A relativistic kinetic energy with a quadratic-plus-quartic potential in three dimensions

(a) A particle in three dimensions has H = √(p² + M²) + V with M = 1/2 and V = 4r⁴ − r²/4 (ħ = c = 1). Enclose its lowest energy E₀ with angular momentum ℓ = 3.
(b) As in (a), with M = 2.

Bounds are rounded outwards (lower ones down, upper ones up), and Kato's constant is rounded down. Gaps and percentages come from the rounded numbers as printed.

(a) Writing ψ = r³Yf(r), with Y a spherical harmonic, makes f a radial function in 9 dimensions, on which |p| acts as it does there. As e^(−t|p|) preserves positivity, Barta's |p| ≥ (|p|φ)/φ holds for φ > 0. On the Poisson kernel b(b² + r²)^(−5), and on its integral over b, |p| acts as −∂/∂b. By Cauchy–Schwarz, √(p² + M²) ≥ k|p| + M√(1 − k²) for 0 ≤ k ≤ 1.

Kato's inequality has the constant 9π/8 > 7/2 here, so |p| ≥ (7/2)/r. With k = 24/25 and U = V + (24/25)((7/2)/r),
  r(U − 28/5) = 4r⁵ − r³/4 − 28r/5 + 84/25 = (r − 3/4)²(4r³ + 6r² + 13r/2 + 47/384) + (2401/384)(r − 711/980)² ≥ 0
so E₀ ≥ 28/5 + 7/50 = 287/50 = 5.74.

φ = (4/9 + r²)^(−4) gives |p| ≥ (16/3)/(4/9 + r²). With k = 24/25 and U = V + (24/25)((16/3)/(4/9 + r²)),
  (9r² + 4)(U − 37/6) = 36r⁶ + 55r⁴/4 − 113r²/2 + 1606/75 = (r² − 2/3)²(36r² + 501/32) + (1475/32)(r² − 14/25)² ≥ 0
so E₀ ≥ 37/6 + 7/50 = 473/75 > 6.30.

φ = (1 + r²)^(−5) gives |p| ≥ (9 − r²)/(1 + r²). With k = 24/25 and U = V + (24/25)((9 − r²)/(1 + r²)),
  (r² + 1)(U − 157/25) = 4r⁶ + 15r⁴/4 − 749r²/100 + 59/25 = 4r²(r² − 3/5)² + (171/20)(r² − 47/90)² + 509/18000 ≥ 0
so E₀ ≥ 157/25 + 7/50 = 321/50 = 6.42.

Upper bound. The state f = e^(−a²r²/2) has ⟨H⟩ ≤ √(9a²/2 + 1/4) + 99/a⁴ − 9/(8a²), by concavity of the root. That is least near a = 2.82, and a = 3 gives E₀ ≤ √163/2 + 11/9 − 1/8 = 79/72 + √163/2 < 7.49.

So 6.42 ≤ E₀ ≤ 7.49, a gap of 16% of the height above M + min V (6.76). Numerically (uncertified) E₀ ≈ 7.254. On the same scale the lower bounds 5.74, 6.30 and 6.42 miss it by 22%, 14% and 12%, and the upper by 3.5%.

(b) Kato's inequality has the constant 9π/8 > 7/2 here, so |p| ≥ (7/2)/r. With k = 12/13 and U = V + (12/13)((7/2)/r),
  r(U − 43/8) = 4r⁵ − r³/4 − 43r/8 + 42/13 = r(r − 3/4)²(4r² + 6r + 13/2) + (51/8)(r − 17/24)² + 643/19968 ≥ 0
so E₀ ≥ 43/8 + 10/13 = 639/104 > 6.14.

φ = (4/9 + r²)^(−4) gives |p| ≥ (16/3)/(4/9 + r²). With k = 12/13 and U = V + (12/13)((16/3)/(4/9 + r²)),
  (9r² + 4)(U − 6) = 36r⁶ + 55r⁴/4 − 55r² + 264/13 = 36r²(r² − 7/12)² + (223/4)(r² − 269/446)² + 1259/46384 ≥ 0
so E₀ ≥ 6 + 10/13 = 88/13 > 6.76.

φ = (25/36 + r²)^(−5) gives |p| ≥ (15/2 − 6r²/5)/(25/36 + r²). With k = 12/13 and U = V + (12/13)((15/2 − 6r²/5)/(25/36 + r²)),
  (36r² + 25)(U − 61/10) = 144r⁶ + 91r⁴ − 69089r²/260 + 2515/26 = 144r²(r² − 2/3)² + 283(r² − 7/12)² + 343r²/780 + 809/1872 ≥ 0
so E₀ ≥ 61/10 + 10/13 = 893/130 > 6.86.

Upper bound. The state f = e^(−a²r²/2) has ⟨H⟩ ≤ √(9a²/2 + 4) + 99/a⁴ − 9/(8a²), by concavity of the root. That is least near a = 2.85, and a = 3 gives E₀ ≤ √178/2 + 11/9 − 1/8 = 79/72 + √178/2 < 7.77.

So 6.86 ≤ E₀ ≤ 7.77, a gap of 16% of the height above M + min V (5.58). Numerically (uncertified) E₀ ≈ 7.579. On the same scale the lower bounds 6.14, 6.76 and 6.86 miss it by 26%, 15% and 13%, and the upper by 3.4%.